Bound states of a waveguide junction with three leads

· · · · ↑ · · ↑
· · · A B C D E
· · · F · G · ↓
· · H I J K · ·
· L M · N · · ·
O P · · · · · ·

The lettered columns are 2, 2, 2, 3, 3, 2, 3 and 2 wide, and the rows, from the top, 3, 3, 2, 3 and 3 high. Each arrow continues its row or column to infinity. With hard walls, bound the eigenvalues λₙ of −∇² below the continuum.

Bounds are rounded outwards (lower ones down, upper ones up). Gaps and binding energies come from the printed numbers.

The leads are 2 and 3 wide, so the continuum's edge is π²/9 = 1.096623. Hersch's method gives each shared border its own number p, and adds p∫ψ² over that border to the energy on one side and −p∫ψ² on the other, which changes nothing in total. Each piece then separates into intervals with these Robin coefficients at their ends (∞ at walls), and λ₁ is at least the lowest piece's level. The table gives each interval's two coefficients and its ground state, with rounded constants and coordinates measured within the piece, and adds up the exact levels, each rounded down.

piece | x ends: ground state | y ends: ground state | level ≥
A | (∞, −0.2): sin(0.351x) | (0.6, ∞): sin(0.749(3−y)) | 0.123 + 0.560 = 0.683
B | (0.2, 0.3): cos(0.382x − 0.48) | (∞, 0.62): sin(0.753y) | 0.146 + 0.567 = 0.713
C | (−0.3, 0.6): sinh(0.158(2−x) + 0.27) | (1.3, ∞): sin(0.854(3−y)) | −0.026 + 0.728 = 0.702
D | (−0.6, 0.3): cosh(0.611(3−x) + 0.54) | (∞, ∞): sin(πy/3) | −0.373 + 1.096 = 0.723
E | (−0.3, ∞): sin(0.526(2−x)) | (1.33, 1.33): sin(0.717y + 0.49) | 0.277 + 0.514 = 0.791
F | (∞, ∞): sin(πx/3) | (0.2, −0.6): cosh(0.615y + 0.34) | 1.096 − 0.379 = 0.717
G | (∞, ∞): sin(πx/2) | (0.2, −1.3): cosh(1.30y + 0.15) | 2.467 − 1.693 = 0.774
H | (∞, −0.7): sinh(0.570x) | (0.5, ∞): sin(1.01(2−y)) | −0.326 + 1.028 = 0.702
I | (0.7, 0.6): cos(0.568x − 0.89) | (∞, −0.2): sin(0.632y) | 0.322 + 0.399 = 0.721
J | (−0.6, 0.2): cosh(0.615(3−x) + 0.34) | (0.6, ∞): sin(1.05(2−y)) | −0.379 + 1.093 = 0.714
K | (−0.2, ∞): sin(0.632(2−x)) | (∞, −0.2): sin(0.632y) | 0.399 + 0.399 = 0.798
L | (∞, −0.4): sin(0.380x) | (0.7, ∞): sin(0.770(3−y)) | 0.144 + 0.592 = 0.736
M | (0.4, ∞): sin(0.979(2−x)) | (∞, −0.5): sinh(0.429y) | 0.959 − 0.185 = 0.774
N | (∞, ∞): sin(πx/3) | (∞, −0.6): sinh(0.560y) | 1.096 − 0.314 = 0.782
O | (∞, −0.7): sinh(0.570x) | (∞, ∞): sin(πy/3) | −0.326 + 1.096 = 0.770
P | (0.7, ∞): sin(1.07(2−x)) | (∞, −0.7): sinh(0.676y) | 1.153 − 0.458 = 0.695

The lead at B, with p = −0.62, has π²/9 − 0.62² ≥ 0.712 and the leads at E, with p = −1.33, have π²/4 − 1.33² ≥ 0.698. So λ₁ ≥ 0.683.

Cutting off a lead 1.5 widths down with a Robin wall of coefficient κ leaves a tail that costs at least its threshold minus κ². So λₙ is at least the smaller of that and the cut region's n-th level, which finite elements bound by Lehmann–Goerisch. The same functions, with tails that decay at the rate κ, give upper bounds. Binding is the edge minus the upper bound.

n | widest lead's κ | lower | upper | binding/edge | gap/binding
1 | 0.5167 | 0.829498 | 0.829521 | 24.4% | 0.0086%
2 | 0.1162 | 1.08308 | 1.08311 | 1.23% | 0.22%

Neumann cuts at the arrows' tails (Robin ones in narrower leads) leave level 3 at or above 1.175, so exactly two levels lie below the edge. The maps give the trial probabilities in percent (uncertified), with the sign of ψ, or ± where both signs matter.

n = 1, with 13% in the leads:
 ·  ·  · 16 53 13  2 <1
 ·  ·  ·  3  · <1  ·  ·
 ·  · <1 <1 <1 <1  ·  ·
 · <1 <1  · <1  ·  ·  ·
<1 <1  ·  ·  ·  ·  ·  ·

n = 2, with 1% in the leads:
  ·   ·   · +25  ±6 −18 −16  −3
  ·   ·   · +24   ·  −1   ·   ·
  ·   ·  <1  +5  +1  <1   ·   ·
  ·  <1  <1   ·  <1   ·   ·   ·
 <1  <1   ·   ·   ·   ·   ·   ·